Is there a gap in a chain of 4 species with biased exchange?

Each site of an infinite chain has the states |0⟩, |1⟩, |2⟩, |3⟩, and H = Σhᵢ, where hᵢ acts on 2 consecutive sites as P₁ + P₂ + 2P₃ + 2P₄ + 2P₅ + (1/2)P₆, with orthogonal projectors on
P₁: |01⟩ − 2|10⟩
P₂: |02⟩ − 2|20⟩
P₃: |03⟩ − 4|30⟩
P₄: |12⟩ − 3|21⟩
P₅: 2|13⟩ − 3|31⟩
P₆: |33⟩
Bound Δ, the infimum of the positive spectrum over all finite defects and domain walls between zero-energy states.

All bounds are rounded outwards (lower ones down, upper ones up). The percentage after “at least” comes from the printed bounds, and is rounded down.

The moves conserve the counts N(1), N(2) and N(3). Up to period 3, the repeating patterns on which no term acts are 0, 1, 2, 23 and 223.

Upper bounds. H maps a finite defect in such patterns only to other shapes and positions of it, and any positive level among these is at least Δ (z is the Bloch phase per step, tried at ±1). A search of hundreds of defects for low levels gave these examples:
- …000 3 000… only hops, in steps of 1. On it 17H = 34 − 8z − 8z⁻¹. At z = 1 this is 18/17.
- …000 1 000… only hops, in steps of 1. On it 5H = 5 − 2z − 2z⁻¹. At z = 1 this is 1/5.
- …111 3 111… only hops, in steps of 1. On it 13H = 26 − 12z − 12z⁻¹. At z = 1 this is 2/13.

On 3 sites, h₁+h₂ splits the strings on which it acts into connected classes. Those with the lowest nonzero levels are:
001 010 100 (and 3 more with this spectrum): [[1,−2,0], [−2,5,−2], [0,−2,4]]/5, eigenvalues 0, 3/5, 7/5
012 021 102 120 201 210: [[2,−3,−2,0,0,0], [−3,10,0,0,−2,0], [−2,0,5,−2,0,0], [0,0,−2,5,0,−3], [0,−2,0,0,5,−2], [0,0,0,−3,−2,13]]/5, characteristic polynomial x(5x − 3)(5x − 7)(25x³ − 150x² + 271x − 134), eigenvalues 0, 3/5, 0.805, 7/5, 2.30, …
013 031 103 130 301 310: [[901,−1020,−442,0,0,0], [−1020,1660,0,0,−520,0], [−442,0,1014,−520,0,0], [0,0,−520,2760,0,−1020], [0,−520,0,0,2301,−442], [0,0,0,−1020,−442,2414]]/1105, eigenvalues 0, 0.826, 1.32, 1.95, 2.51, …
032 302 320: [[10,−40,0], [−40,177,−34], [0,−34,68]]/85, characteristic polynomial x(85x² − 255x + 138), eigenvalues 0, 0.709, 2.29
033 303 330: [[21,−16,0], [−16,68,−16], [0,−16,81]]/34, characteristic polynomial 1156x³ − 5780x² + 8125x − 2634, eigenvalues 0.462, 1.80, 2.73
133 313 331: [[29,−24,0], [−24,52,−24], [0,−24,49]]/26, characteristic polynomial 676x³ − 3380x² + 4325x − 1114, eigenvalues 0.343, 1.54, 3.12
233 (and 1 more with this spectrum): 1/2

Lower bounds. Let εₘ be the least nonzero level of m consecutive terms with open ends. Terms more than 1 apart commute, so their products are ≥ 0, and ‖h‖ ≤ 2. Squaring the block and adding its translates, as Knabe did, then gives Δ ≥ (mεₘ − 2)/(m − 1), which no length below makes positive. A semidefinite program also finds a γ for which H² − γH splits into positive m-term pieces and positive distant products, so Δ ≥ γ.
m | largest matrix | εₘ ≥ | in the class of | unknowns in the program | γ | seconds
2 | 6 | 0.3434 | 133 | 6 | 0.153846 | 0.08
3 | 12 | 0.2744 | 1133 | – | not run | 0.04
4 | 30 | 0.2379 | 11133 | – | not run | 0.1
5 | 90 | 0.2162 | 111133 | – | not run | 0.4

A short certificate, checked exactly, is M = {h₁,h₂} + ΣᵢΣ_P aᵢ(P) g(P) Pᵢ ≥ 0, where h = Σg(P) P:
projector | g | a₁, a₂ | g − Σa
P₁, P₂ | 1 | 1/2, 9/26 | 2/13
P₃ | 2 | 3/2, 9/26 | 2/13
P₄ | 2 | 6/5, 42/65 | 2/13
P₅ | 2 | 12/13, 12/13 | 2/13
P₆ | 1/2 | 0, 9/26 | 2/13
The anticommutators have total weight 1 at distance 1, as in H², and farther terms commute and have products ≥ 0. So the translates of M add up to at most H² − (2/13)H, and Δ ≥ 2/13. On the tightest classes of connected states on which a term acts, M is
001 010 100 (and 3 more with this spectrum): [[45,−142,104], [−142,453,−338], [104,−338,260]]/650, characteristic polynomial x(32500x² − 37900x + 357), eigenvalues 0, 0.00950, 1.16
003 030 300: [[153,−820,832], [−820,4775,−5980], [832,−5980,10608]]/3757, eigenvalues 0, 0.293, 3.84
012 021 102 120 201 210: [[201,−408,−234,104,156,0], [−408,1289,156,0,−650,104], [−234,156,513,−350,0,156], [104,0,−350,544,156,−1092], [156,−650,0,156,513,−766], [0,104,156,−1092,−766,3456]]/650, eigenvalues 0, 0.00950, 0.0157, 1.16, 2.63, …
013 031 103 130 301 310: eigenvalues 0, 0.0238, 0.336, 1.98, 4.29, …
023 203 230: [[221,−546,416], [−546,1390,−1192], [416,−1192,1440]]/2210, eigenvalues 0, 0.119, 1.26
032 302 320: [[390,−1768,416], [−1768,8057,−1970], [416,−1970,612]]/2210, eigenvalues 0, 0.0573, 4.04
033 303 330: eigenvalues 0.136, 1.69, 4.48
113 131 311: [[96,−240,144], [−240,600,−360], [144,−360,216]]/169, eigenvalues 0 (×2), 912/169
123 213 231: eigenvalues 0 (×2), 84/13
132 312 321: [[2400,−4380,2340], [−4380,8286,−5148], [2340,−5148,4914]]/4225, characteristic polynomial x(10985x² − 40560x + 13068), eigenvalues 0, 0.357, 3.34
133 313 331: [[917,−1272,576], [−1272,2400,−1752], [576,−1752,1800]]/676, eigenvalues 0.00252, 1.06, 6.51
233: 9/52
332: 0

The certificate meets the last defect's level, so Δ = 2/13 exactly. The level ε₅ exceeds Δ by at least 40%.